A one-dimensional mixture of three Bose gases and one Fermi gas with contact repulsion

Spinless particles fill an infinite line, with ħ = 1, total density 1 and pair potentials λc δ(x − x′). We bound the ground-state energy per particle, E, at λ = 0.02, 0.2, 1 and 10.

Species | Density | Mass | c with A | c with B | c with C | c with D
A (boson) | 0.1 | 1 | 8 | 1 | 3 | 0
B (boson) | 0.3 | 2 | 1 | 2 | 1 | 1
C (boson) | 0.4 | 2 | 3 | 1 | 8 | 2
D (fermion) | 0.2 | 1.25 | 0 | 1 | 2 | –

Bounds on E and e(γ) are rounded outwards (lower ones down, upper ones up). Gaps come from the printed numbers.

A Lieb–Liniger gas of density n, inverse mass μ and coupling g has the energy density μn³e(γ)/2, with γ = g/(μn). Here e rises from γ at weak coupling to π²/3, and is enclosed from its integral equation, at the unrounded γ. The lowest state of any symmetry is bosonic, so this is a lower bound for any set of species that share μ and g. Split H into such pieces, where the μ's of those that hold a species add to at most its 1/mass, and the g's of those that hold a pair to at most its λc. The pieces' energies add to a lower bound. Like fermions never meet, so their coupling counts as ∞.

λ | Piece | n | μ | g | γ | e(γ) ≥ | Energy
0.02 | BCD | 0.9 | 0.053 | 0.02 | 0.419 | 0.31535 | 0.006092
0.02 | AB | 0.4 | 0.445 | 0.02 | 0.112 | 0.097192 | 0.001384
0.02 | AC | 0.5 | 0.23 | 0.06 | 0.522 | 0.37923 | 0.005451
0.02 | CD | 0.6 | 0.033 | 0.02 | 1.01 | 0.64407 | 0.002295
0.02 | A | 0.1 | 0.325 | 0.08 | 2.46 | 1.2001 | 0.000195
0.02 | C | 0.4 | 0.184 | 0.06 | 0.815 | 0.54519 | 0.003210
0.02 | D | 0.2 | 0.714 | ∞ | ∞ | 3.2898 | 0.009396
So E ≥ 0.02802.
0.2 | BCD | 0.9 | 0.15 | 0.2 | 1.48 | 0.8546 | 0.0467
0.2 | AB | 0.4 | 0.348 | 0.2 | 1.44 | 0.8362 | 0.0093
0.2 | AC | 0.5 | 0.19 | 0.6 | 6.32 | 1.960 | 0.0233
0.2 | CD | 0.6 | 0.083 | 0.2 | 4.02 | 1.587 | 0.0142
0.2 | A | 0.1 | 0.462 | 0.8 | 17.3 | 2.651 | 0.0006
0.2 | C | 0.4 | 0.077 | 0.6 | 19.5 | 2.711 | 0.0067
0.2 | D | 0.2 | 0.567 | ∞ | ∞ | 3.289 | 0.0075
So E ≥ 0.108.
1 | BCD | 0.9 | 0.3 | 1 | 3.70 | 1.521 | 0.1663
1 | AB | 0.4 | 0.2 | 1 | 12.5 | 2.461 | 0.0158
1 | AC | 0.5 | 0.075 | 3 | 80.0 | 3.131 | 0.0147
1 | CD | 0.6 | 0.125 | 1 | 13.3 | 2.501 | 0.0338
1 | A | 0.1 | 0.725 | 4 | 55.2 | 3.064 | 0.0011
1 | D | 0.2 | 0.375 | ∞ | ∞ | 3.289 | 0.0049
So E ≥ 0.236. Unused coupling: CC 3.
10 | BCD | 0.9 | 0.5 | 10 | 22.2 | 2.773 | 0.5054
10 | A | 0.1 | 1 | 80 | 800 | 3.273 | 0.0016
10 | D | 0.2 | 0.3 | ∞ | ∞ | 3.289 | 0.0039
So E ≥ 0.510. Unused coupling: AB 10, AC 30, BB 10, CC 70, CD 10.

From above, a group of species shares one Lieb–Liniger wavefunction, with μ averaged over its particles and g over its pairs. Groups that overlap are independent, and add the mean field λc n n′ for each two of their species. Separate domains divide the line; n is then the density inside one, and its energy is weighted by its share.

λ | Group | Domain (share) | n | μ | g | γ | e(γ) ≤ | Energy
0.02 | A | 1 (1) | 0.1 | 1 | 0.16 | 1.60 | 0.90239 | 0.000451
0.02 | B | 1 (1) | 0.3 | 0.5 | 0.04 | 0.267 | 0.21282 | 0.001437
0.02 | C | 1 (1) | 0.4 | 0.5 | 0.16 | 0.800 | 0.53715 | 0.008594
0.02 | D | 1 (1) | 0.2 | 0.8 | ∞ | ∞ | 3.2899 | 0.010528
Mean field adds 0.009800, so E ≤ 0.03081.
0.2 | A | 1 (1) | 0.1 | 1 | 1.6 | 16.0 | 2.609 | 0.0013
0.2 | B | 1 (1) | 0.3 | 0.5 | 0.4 | 2.67 | 1.261 | 0.0085
0.2 | C | 1 (1) | 0.4 | 0.5 | 1.6 | 8.00 | 2.147 | 0.0344
0.2 | D | 1 (1) | 0.2 | 0.8 | ∞ | ∞ | 3.290 | 0.0105
Mean field adds 0.0980, so E ≤ 0.153.
1 | A | 1 (0.33) | 10/33 | 1 | 8 | 26.4 | 2.8456 | 0.0131
1 | D | 1 (0.33) | 20/33 | 0.8 | ∞ | ∞ | 3.2899 | 0.0967
1 | B | 2 (0.67) | 30/67 | 0.5 | 2 | 8.93 | 2.2293 | 0.0335
1 | C | 2 (0.67) | 40/67 | 0.5 | 8 | 26.8 | 2.8514 | 0.1016
Mean field adds 0.1791, so E ≤ 0.424.
10 | A | 1 (0.26) | 5/13 | 1 | 80 | 208 | 3.228 | 0.0239
10 | D | 1 (0.26) | 10/13 | 0.8 | ∞ | ∞ | 3.290 | 0.1557
10 | BC | 2 (0.74) | 35/37 | 0.5 | 1700/49 | 73.4 | 3.118 | 0.4883
So E ≤ 0.668.

Method | λ = 0.02 | λ = 0.2 | λ = 1 | λ = 10
E ≥, pieces of one species (0.03 s per λ) | 0.02100 | 0.054 | 0.076 | 0.085
E ≥, pieces of up to two species (0.08 s) | 0.02722 | 0.098 | 0.190 | 0.270
E ≥, pieces of up to three species (0.1 s) | 0.02802 | 0.108 | 0.236 | 0.510
E ≥, pieces of up to four species (0.1 s) | 0.02802 | 0.108 | 0.236 | 0.510
E ≤, all independent | 0.03081 | 0.153 | 0.567 | 4.986
E ≤, one group | 1.00341 | 1.004 | 1.004 | 1.004
E ≤, all apart | 0.09835 | 0.361 | 0.682 | 0.938
E ≤, best grouping | 0.03081 | 0.153 | 0.424 | 0.668
best gap/upper bound | 9.1% | 29% | 44% | 24%